Frustrating spins 1/2 on a gyroelongated triangular bipyramid

All 8 sites have spin s = 1/2. H = Σ J Sᵢ·Sⱼ over 18 bonds:
J = 1 on 1–4, 1–5, 1–7, 2–5, 2–6, 2–7, 3–4, 3–6, 3–7, 4–8, 5–8, 6–8
J = x on 1–2, 1–3, 2–3, 4–5, 4–6, 5–6
As x rises from 0, bound the first point x* at which the ground state's total spin changes.

Bounds are rounded outwards (lower ones down, upper ones up), and the intercepts and slopes of the states' lines are rounded up.

Write H = A + xB. For x ≤ 0, Lieb–Mattis applies to the sublattices {1,2,3,8} and {4,5,6,7}, of spins 4×1/2 = 2 and 4×1/2 = 2, so S = 0. Let E be the lowest energy with S = 0, and F that of the other 4 sectors. Certified diagonalization (<0.1 s) gives, at x = 0:
S | multiplets | energy ≥ | slope ⟨B⟩ ≤
0 | 14 | −4.821 | 1.331
1 | 28 | −4.001 | 1.376
2 | 20 | −2.415 | 1.384
3 | 7 | −0.001 | 1.501
The one sector left out has energy ≥ 2.999.

Split B into solvable pieces, with S(…) summing spins:
  0.5 S(1,2,3)² ≥ 0.5×(1/2)×(3/2) = 0.375; likewise S(4,5,6)²
Subtract the squares' s(s+1) terms, 3×0.75 = 2.25. So B ≥ 2×0.375 − 2.25 = −1.5. By Weyl, F ≥ −4.001 − 1.5x while E's state at x = 0 gives E ≤ −4.82 + 1.331x, so x* ≥ 0.819/2.831 ≥ 0.289.

E and F are concave, so they lie above their chords and below their states' lines ⟨A⟩ + x⟨B⟩. The spin holds while one of E's lines is under F's chords, and has changed once one of F's lines is under E's chords.
x = 2: E ≥ −5.001 with line −1.999 − 1.499x, and F ≥ −4.619 (S = 1) with line −1.618 − 1.499x.
  −4.82 + 1.331x minus F's chord is −0.819 at 0 and 2.461 at 2, so x* ≥ 2×0.819/3.28 ≥ 0.49.
x = 1: E ≥ −3.872 with line −3.977 + 0.107x, and F ≥ −3.119 (S = 1) with line −1.618 − 1.499x.
  [0, 1] is safe: at worst, where two of E's lines meet at 0.843/1.224, −3.903 < −3.394.
  [1, 2] is safe: at worst, at 2, −4.997 < −4.619.

So S = 0 for every x up to 2, and x* is larger, if it exists. Classical spins start to cant near 0.667. Further diagonalization finds a ground state with S = 0 at x = 3, 5 and 10.